Relaxation rate of a facilitated spin chain with a softened constraint

In equilibrium the sites of an infinite chain independently hold 0 or 1, with probabilities 2/3 and 1/3. Site i is redrawn at rate 1 if at least one of the sets {i − 1, i + 1}, {i + 1, i + 3} and {i + 2, i + 3} holds only 1's, and at rate 1/20 otherwise. Bound the generator's gap Δ.

All bounds are rounded outwards (lower ones down, upper ones up). The percentage width comes from the printed bounds, as does the percentage after “at least”, which is rounded down.

Minus the generator is H = Σhᵢ, where hᵢ = g(1 − average over site i), and the rate g depends on the context, which is written with a dot for that site. Comparison with independent sites gives Δ ≥ 1/20.

On 2 free sites (in parentheses) between fixed ones, the slowest blocks of H are
0(00,01,10,11)000 (and 1 more with this spectrum): [[2,−1,−1,0], [−2,3,0,−1], [−2,0,3,−1], [0,−2,−2,4]]/60, eigenvalues 0, 1/20 (×2), 1/10
0(00,01,10,11)010 (and 4 more with this spectrum): [[2,−1,−1,0], [−2,22,0,−20], [−2,0,3,−1], [0,−40,−2,42]]/60, characteristic polynomial x(20x − 1)(600x² − 660x + 41), eigenvalues 0, 1/20, (33 − √843)/60, (33 + √843)/60
0(00,01,10,11)011 (and 4 more with this spectrum): [[21,−20,−1,0], [−40,60,0,−20], [−2,0,22,−20], [0,−40,−40,80]]/60, characteristic polynomial x(x − 1)(60x² − 123x + 25), eigenvalues 0, 0.229, 1, 1.82
0(00,01,10,11)101: [[21,−20,−1,0], [−40,41,0,−1], [−2,0,22,−20], [0,−2,−40,42]]/60, eigenvalues 0, 1/20, 1, 21/20
1(00,01,10,11)100: [[2,−1,−1,0], [−2,22,0,−20], [−2,0,22,−20], [0,−40,−40,80]]/60, characteristic polynomial x(30x − 11)(30x² − 52x + 3), eigenvalues 0, (26 − √586)/30, 11/30, (26 + √586)/30

On 3 free sites, the slowest blocks of H are
0(000,001,010,011,100,101,110,111)000 (and 1 more with this spectrum): [[3,−1,−1,0,−1,0,0,0], [−2,4,0,−1,0,−1,0,0], [−2,0,4,−1,0,0,−1,0], [0,−2,−2,5,0,0,0,−1], [−2,0,0,0,4,−1,−1,0], [0,−2,0,0,−2,24,0,−20], [0,0,−2,0,−2,0,5,−1], [0,0,0,−2,0,−40,−2,44]]/60, characteristic polynomial x(20x − 1)²(10x − 1)²(18000x³ − 22500x² + 3630x − 137), eigenvalues 0, 1/20 (×2), 0.0569, 1/10 (×2), 0.125, …
0(000,001,010,011,100,101,110,111)010: [[3,−1,−1,0,−1,0,0,0], [−2,23,0,−20,0,−1,0,0], [−2,0,4,−1,0,0,−1,0], [0,−40,−2,43,0,0,0,−1], [−2,0,0,0,4,−1,−1,0], [0,−2,0,0,−2,24,0,−20], [0,0,−2,0,−2,0,5,−1], [0,0,0,−2,0,−40,−2,44]]/60, characteristic polynomial x(20x − 1)²(10x − 1)(600x² − 660x + 41)(1200x² − 1440x + 151), eigenvalues 0, 1/20 (×2), (33 − √843)/60, 1/10, (36 − √843)/60, …

Upper bounds. A test function Σₓe^(ikx)uₓ gives Δ ≤ f/S, its Dirichlet form over its variance, per site. Below, [w] is 1 where the string w occurs and 0 elsewhere. For u = [00000] at k = 0, f sums probability × rate × |change|² over one direction of each move that contributes: 0000(1→0)0000 256/19683 × 1/30 × 25; 0000(1→0)0001 128/19683 × 1/30 × 16; 0000(1→0)001 64/6561 × 1/30 × 9; 0000(1→0)010 64/6561 × 1/30 × 4; 0000(1→0)011 32/6561 × 2/3 × 4; 0000(1→0)100 64/6561 × 1/30 × 1; 0000(1→0)101 32/6561 × 2/3 × 1; 0000(1→0)110 32/6561 × 1/30 × 1; 0000(1→0)111 16/6561 × 2/3 × 1; 1000(1→0)0000 128/19683 × 1/30 × 16; 1000(1→0)0001 64/19683 × 1/30 × 9; 1000(1→0)001 32/6561 × 1/30 × 4; 1000(1→0)010 32/6561 × 1/30 × 1; 1000(1→0)011 16/6561 × 2/3 × 1; 100(1→0)0000 64/6561 × 1/30 × 9; 100(1→0)0001 32/6561 × 1/30 × 4; 100(1→0)001 16/2187 × 1/30 × 1; 10(1→0)0000 32/2187 × 1/30 × 4; 10(1→0)0001 16/2187 × 1/30 × 1; 1(1→0)0000 16/729 × 1/30 × 1. S is the Fourier sum of the covariances at all distances, and both come from unrounded values. The best few distinct bounds from each length of string, with k the best multiple of π/2 or π/3 for each u:
u | mean | covariance at distance 0, 1, … | k | S | f | Δ ≤
[0] | 2/3 | 2/9 | 0 | 2/9 | 16/243 | 8/27
[00] | 4/9 | 20/81, 8/81 | 0 | 4/9 | 106/1215 | 53/270
[10] | 2/9 | 14/81, −4/81 | π | 22/81 | 86/1215 | 43/165
[000] | 8/27 | 152/729, 80/729, 32/729 | 0 | 376/729 | 2/27 | 27/188
[100] | 4/27 | 92/729, −16/729, −16/729 | π/2 | 124/729 | 284/10935 | 71/465
[0000] | 16/81 | 1040/6561, 608/6561, 320/6561, 128/6561 | 0 | 3152/6561 | 2032/32805 | 127/985
[00000] | 32/243 | 0.114, 0.0704, 0.0412, 0.0217, … | 0 | 0.398 | 0.0505 | 0.127
[000000] | 64/729 | 0.0801, 0.0508, 0.0313, 0.0183, … | 0 | 0.308 | 0.0402 | 0.131
Optimizing u on 2, 3, 7, 9 sites (2, 4, 64, 256 parameters, 0.6 s) gives Δ ≤ 0.1961, 0.138, 0.0908, 0.0877 at k = 0.

Lower bounds. Let εₘ be the least nonzero level of m consecutive terms with the worst fixed boundary. Terms more than 3 apart commute, so their products are ≥ 0, and ‖h‖ ≤ 1. Squaring the block and adding its translates, as Knabe did, then gives Δ ≥ (mεₘ − 3²)/(m − 3), which no length below makes positive. More flexibly, a semidefinite program makes Σᵢⱼhᵢhⱼ/(m − |i − j|) − γΣhᵢ/m + Y⊗1 − 1⊗Y ≥ 0 on the block, where Y acts on the excited states of m − 1 terms, within each class of strings that they connect. Over all translates Y cancels and only distant products are missing, so H² ≥ γH and Δ ≥ γ.
m | largest matrix | εₘ ≥ | that boundary | unknowns in Y | γ | seconds
4 | 16 | 1/20 | 0…000 | 448 | fails (≈ −0.17) | 0.1
5 | 32 | 1/20 | 0…000 | 1920 | fails (≈ −0.030) | 2
6 | 64 | 1/20 | 0…000 | 7936 | 0.0599 | 76
7 | 128 | 0.049999 | 0…000 | – | not run | 0.09
8 | 256 | 0.049999 | 0…000 | – | not run | 0.4

What mattered at m = 6. Each version of that inequality is limited by a worst block state (uncertified), whose products at distance 0, 1, … add up to about the best γ, in units of its energy. With Y = 0 it has 2, 51, 22, 5, 14, 6% of its energy on successive terms, whereas Y forces equal shares.
version | % of its energy in the leading contexts | products by distance | γ
Y = 0 | 0·011: 23, 0·101: 14, 1·011: 12, 0·000: 11, the rest: 40 | 0.687, −0.033, −0.168, −0.755, 0.030, 0.002 | none
no products beyond distance 3 | 0·000: 21, 0·100: 10, 0·101: 10, 0·011: 9, the rest: 50 | 0.403, −0.113, −0.035, −0.277 | none
full | 0·000: 29, 0·010: 12, 0·100: 11, 1·000: 9, the rest: 39 | 0.3082, −0.0751, −0.0254, −0.1838, 0.0223, 0.0138 | 0.0599

So 0.0599 ≤ Δ ≤ 0.0877, a width of 32% of the upper bound. The level ε₈ ≤ 0.050001, with ≈0, ≈0, ≈0, ≈0, ≈0, ≈0, ≈0, 100% of its energy on successive terms (averaged over its degenerate states), lies at least 16% below Δ: the ends put it inside the bulk gap.